An exciton in one subband of a thick well in a magnetic field

The attraction v is the mean of 1/√(r² + z²) over a Gaussian separation z with standard deviation w = 2. In excitonic units the relative motion in the continuum plane has H = −½∇² + V, with V = −v + 0.125r² for equal masses and zero pseudomomentum in a field B = 1. Enclose E, the third level with angular momentum m = 1.

Bounds are rounded outwards (lower ones down, upper ones up), and coefficients so as to lower each tangent and raise the parabola; even an exact value may get a small safety margin. Gaps and percentages come from the printed numbers.

On radial functions, with measure r dr, H = −½(d²/dr² + (1/r)d/dr) + 0.5/r² + V. Near 0, v ≈ 0.3989 ln(4.239/r), and far out v ≈ 1/r − 2/r³. Since V ≥ −1/r, the Coulomb level with two nodes, n = 7/2, gives E ≥ −1²/(2·3.5²) = −2/49. V is convex in 1/r, so it lies above its tangent at r = 2.6, 2.461 − 5.048/r. Hence E ≥ 2.461 − 5.048²/(2·3.5²) ≥ 1.42. V is concave in r², so it lies below the parabola −0.378 + 0.1352r² that touches at r = 3.3. Its frequency is ω = √0.2704, so E ≤ −0.378 + 6ω ≤ 2.743.

Some values, each from the unrounded v:
r | r·v | V | tangent | parabola
0.09 | 0.138 | −1.54 | −53.6 | −0.377
0.3 | 0.319 | −1.05 | −14.4 | −0.366
0.8 | 0.554 | −0.613 | −3.85 | −0.291
2 | 0.790 | 0.105 | −0.0630 | 0.163
3 | 0.870 | 0.835 | 0.778 | 0.839
5 | 0.938 | 2.94 | 1.45 | 3.00
8 | 0.972 | 7.88 | 1.83 | 8.27
20 | 0.995 | 50.0 | 2.21 | 53.7

Temple's E ≥ ⟨H⟩ − variance/(ρ − ⟨H⟩) needs a floor ρ under all but three levels of m = 1. The tangent at r = 2.9, with n = 9/2, gives 3.093 − 6.787²/(2·4.5²) ≥ 1.955, which is below E. Counting nodes in a staircase below V gives ρ = 3.62.

Lehmann's and Ritz's bounds from r (1 + αr)exp(−αr), with a geometric sequence of α chosen afresh in each row. The moments (uncertified) are Ritz's, and the variance is that of the mixture with the highest Temple bound. Gaps are relative to the last ⟨v⟩.
functions | first α | ratio | ⟨r⟩ | ⟨v⟩ | variance | lower | upper | gap/⟨v⟩ | seconds, given the α
3 | 1.2 | 1.3 | 3.01 | 0.432 | 0.76 | 1.5 | 3.3 | 5.2 | 0.02
4 | 1 | 1.2 | 2.81 | 0.441 | 0.65 | 1.6 | 3.1 | 4.3 | 0.02
5 | 1 | 1.3 | 2.94 | 0.386 | 0.58 | 2.09 | 2.82 | 2.1 | 0.02
7 | 1 | 1.2 | 3.12 | 0.351 | 0.12 | 2.56 | 2.69 | 0.37 | 0.03
10 | 0.9 | 1.2 | 3.10 | 0.348 | 0.027 | 2.637 | 2.659 | 0.063 | 0.04
14 | 0.7 | 1.2 | 3.08 | 0.349 | 0.0069 | 2.6499 | 2.6542 | 0.012 | 0.05
19 | 0.6 | 1.2 | 3.09 | 0.348 | 5.7e-4 | 2.65323 | 2.65374 | 0.0015 | 0.07

So 2.65323 ≤ E ≤ 2.65374. Half of the variance comes from r < 5.8 with three functions, and from r < 4.1 with 19. Relative to ⟨v⟩, the earlier lower bounds fall short of the best upper one by 774% (Coulomb) and 355% (tangent).

Some low levels:
m, level | tangent | parabola | lower | upper
0, 1 | −0.4254 | −0.024 | −0.14026 | −0.14024
1, 1 | 0.2961 | 0.5955 | 0.54560 | 0.54561
0, 2 | 0.2961 | 1.1548 | 1.03698 | 1.03704
2, 1 | 0.877 | 1.1548 | 1.12449 | 1.12452
1, 2 | 0.877 | 1.694 | 1.61383 | 1.61401
0, 3 | 0.877 | 2.221 | 2.10405 | 2.10506
So 2p lies at least 0.491 below 2s.